Band bottom of a rectangular array of antidots with plane group p2mg

A particle in the infinite continuum has H = −∇²/(4π²) + V. The cell is spanned by perpendicular vectors of lengths 1 and 0.8. With centres in fractional coordinates, V = 30 in discs of radius 0.1 centred at (0.05, 3/4), (0.45, 3/4), (0.55, 1/4) and (0.95, 1/4); V = 30 in discs of radius 0.08 centred at (1/4, 0) and (3/4, 0); and V = 0 elsewhere. Bound its least energy E₀.

Bounds are rounded outwards (lower ones down, upper ones up), and each term in a sum's upper bound is rounded up. Percentage widths come from the printed numbers.

The discs fill f = 4×π×0.1²/0.8 ≈ 0.15708 and 2×π×0.08²/0.8 ≈ 0.050265 of the cell. So ⟨V⟩ ≈ 6.2204, its variance is σ² ≈ 147.92, and 0 ≤ E₀ ≤ 6.23. Wave vectors are listed in the reciprocal basis, so exp(2πi G·r) is periodic for integers G = (h, j), and |G|² = h² + 1.5625j². The ground state is periodic, and every wave but the constant has kinetic energy t = |G|² ≥ 1. Temple's bound fails, since 1 doesn't exceed ⟨V⟩. Capping all those t at 1 lowers H to 1 + V minus the projector on the constant. So E is a lower bound if 1 + V − E is positive, with harmonic mean at least 1. At E = 0.2 that mean is 1/(0.15708/30.8 + 0.050265/30.8 + 0.792655/0.8) ≈ 1.002.

The Fourier coefficients are V(G) = Σ V f F S, where F = 2J₁(x)/x at x = 2π|G| × radius, and S is the mean of exp(−2πi G·r) over the centres. Let w sum |V(G)|² over a set of equivalent G, so that by Parseval the w total σ². Among the first shells, it vanishes for (1, 0), (1, 2) and (3, 0). Off the constant, H ≥ t, so by the Schur complement any E below 1 with Σ w/(t − E) ≤ ⟨V⟩ − E is a lower bound. Try E = −4.99, with F and w calculated from unrounded values:

G | count | t | x | F | S | w | w/(t + 4.99) ≤
(0, 1) | 2 | 1.5625 | 0.79, 0.63 | 0.925, 0.951 | 0, 1 | 4.12 | 0.629
(1, 1) | 4 | 2.5625 | 1.01, 0.80 | 0.879, 0.921 | 0.309, 0 | 6.55 | 0.868
(2, 0) | 2 | 4 | 1.26, 1.01 | 0.815, 0.879 | 0.809, −1 | 6.35 | 0.707
(2, 1) | 4 | 5.5625 | 1.48, 1.19 | 0.749, 0.834 | 0, −1 | 6.33 | 0.600
(0, 2) | 2 | 6.25 | 1.57, 1.26 | 0.722, 0.815 | −1, 1 | 9.432 | 0.840

The remaining 115.138, or 78% of σ², has t ≥ 10.25 and adds at most 7.555. The total, 11.199, is under ⟨V⟩ − E ≥ 11.210, so E₀ ≥ −4.99, which is worse than 0.2, and even than min V.

Now keep all waves below t = Λ, and write [g] for a function's matrix in them. Schur's bound subtracts ([V²] − [V]²)/(Λ − E) from [V]. Capping the kinetic energy at Λ replaces [V] by [1/(Λ + V − E)]⁻¹ − Λ + E, since a positive g is at least [1/g]⁻¹. Either way, E is a lower bound if t plus that matrix has no eigenvalue below E.

waves | Λ | Ritz (upper) | Schur | capped | width/(⟨V⟩ − E₀) | time
1 | 1 | 6.23 | −8.83 | 0.20 | 123% | 6 ms
9 | 4 | 2.16 | −7.24 | 0.69 | 30% | 9 ms
23 | 10.25 | 1.62 | −3.43 | 1.12 | 10% | 11 ms
71 | 29 | 1.38 | 1.12 | 1.25 | 2.7% | 24 ms
199 | 80.6 | 1.343 | 1.305 | 1.312 | 0.63% | 84 ms
603 | 239 | 1.3353 | 1.3278 | 1.3284 | 0.14% | 0.9 s

So 1.3284 ≤ E₀ ≤ 1.3353. From 71 waves on, the width falls about as Λ^−1.4. The Ritz state has kinetic energy 1.1, and 0.75% and 0.14% of its weight in the two sets of discs, which fill 16% and 5.0%.

Second-order perturbation theory has Σw/t ≈ 2.637 + 2.556 + 1.588 + 1.138 + 1.509, plus at most 11.233. Its energy, in [−14.45, −3.20], is provably too low.

At other strengths:

V scaled by | ⟨V⟩ | capped, one wave | E₀ from 199 waves
−1 | −6.22 | −29.22 | [−21.61, −21.31]
0.25 | 1.56 | 0.18 | [0.844, 0.852]
1 | 6.22 | 0.20 | [1.312, 1.343]
4 | 24.88 | 0.20 | [1.54, 1.65]